Proving the ground-state spin of a star with 7 arms as a site energy varies

The eight sites have one orbital each, and the seven bonds are 1–2, 1–3, 1–4, 1–5, 1–6, 1–7 and 1–8. The Hamiltonian is H = −t Σ hᵢⱼ + U Σ nᵢ↑nᵢ↓, where hᵢⱼ = Σσ (c†ᵢσ cⱼσ + h.c.) hops along a bond. Here t = 1 and U = 6, so energies are in units of t.

Let H(λ) be this Hamiltonian with the energy of site 2 lowered by λ. E(S) is the finite model's lowest energy with six electrons and total spin S. Which spin is lowest at each point of 1.5 ≤ λ ≤ 6?

Lower bounds are rounded down, intervals where the spin is proved are rounded inwards, and those that contain a crossing outwards. Percentages come from the printed intervals.

Values on a grid prove nothing in between, but each E is a minimum of functions linear in λ, and so is concave. It therefore lies above the chord through any two lower bounds, between their points, and below the straight line ⟨H(λ)⟩ of any one trial state, whose slope is that state's occupation of the shifted sites, with a minus sign. The lower bounds below come from verified Cholesky factorizations (the numbers of multiplets are 1176 for S = 0 and 1512 for S = 1; 9.5 s in all), and the lines from the lowest state at each point, rounded upwards.

λ | E(0) ≥ | line above E(0) | E(1) ≥ | line above E(1) | other spins ≥
1.5 | −5.1322 | −3.6733 − 0.9725λ | −5.1142 | −3.64 − 0.9827λ | −5.0213
3 | −6.6113 | −3.6177 − 0.9978λ | −6.6048 | −3.5917 − 1.0043λ | −6.5168
3.6 | −7.2128 | −3.5869 − 1.0071λ | −7.2102 | −3.5583 − 1.0143λ | −7.1248
4 | −7.6170 | −3.5594 − 1.0143λ | −7.6177 | −3.5253 − 1.023λ | −7.5344
4.4 | −8.0245 | −3.5218 − 1.0233λ | −8.0291 | −3.4767 − 1.0345λ | −7.9490
5 | −8.6438 | −3.4307 − 1.0425λ | −8.6572 | −3.3479 − 1.0618λ | −8.5848
5.5 | −9.1712 | −3.2907 − 1.0691λ | −9.1974 | −3.1322 − 1.1027λ | −9.1372
5.65 | −9.3428 | 1.1678 − 1.8602λ | −9.3641 | −3.0325 − 1.1206λ | −9.3093
5.8 | −9.6227 | 1.2356 − 1.8721λ | −9.5896 | 1.2081 − 1.8616λ | −9.4856
6 | −9.9986 | 1.3172 − 1.8859λ | −9.9635 | 1.3015 − 1.8774λ | −9.7284

The lines above E(0) from λ = 1.5 and 3 meet at λ ≈ 2.19763, at a height of −5.8105. The nearest rival chord, under E(1), is at −5.8075 there and clears both ends too, so S = 0 on that whole interval. Between λ = 3.6 and 4, the chord under E(1) minus the line −3.5869 − 1.0071λ above E(0) goes from 0.00226 to −0.0024, which gives S = 0 from 3.6 up to 3.79. Between λ = 5.65 and 5.8, the chord under E(0) minus the line −3.0325 − 1.1206λ above E(1) goes from 0.02109 to −0.09072, which gives S = 1 from 5.65 up to 5.67. The points were chosen one at a time, each near the middle of a stretch that was still open, skipping any where the two lowest E(S) nearly tie numerically at both ends. Using every interval's chords and the lines from its two ends, they decide this much:

point added | proved | share of the range left open
1.5 and 6 | S = 0 on (1.5, 1.66) and (5.96, 6) | 96%
4 | S = 0 on (1.5, 2.11) and (5.96, 6); S = 1 on (3.99, 4) | 85%
5 | S = 0 on (1.5, 2.11) and (5.95, 6); S = 1 on (3.99, 4.07) and (4.63, 5.04) | 74%
3 | S = 0 on (1.5, 3.41) and (5.95, 6); S = 1 on (3.99, 4.07) and (4.63, 5.04) | 46%
5.5 | S = 0 on (1.5, 3.41) and (5.91, 6); S = 1 on (3.99, 4.07) and (4.63, 5.54) | 34%
3.6 | S = 0 on (1.5, 3.79) and (5.91, 6); S = 1 on (3.98, 4.07) and (4.63, 5.54) | 25%
4.4 | S = 0 on (1.5, 3.79) and (5.91, 6); S = 1 on (3.98, 5.54) | 12%
5.8 | S = 0 on (1.5, 3.79) and (5.75, 6); S = 1 on (3.98, 5.56) | 8.4%
5.65 | S = 0 on (1.5, 3.79) and (5.72, 6); S = 1 on (3.98, 5.67) | 5.3%

The singlet and the triplet cross somewhere in 3.79 ≤ λ ≤ 3.98. At λ = 4 their lines' slopes are −1.0143 and −1.023, so raising λ favours the triplet. The triplet and the singlet cross somewhere in 5.67 ≤ λ ≤ 5.72. At λ = 5.65 their lines' slopes are −1.1206 and −1.8602, so raising λ favours the singlet.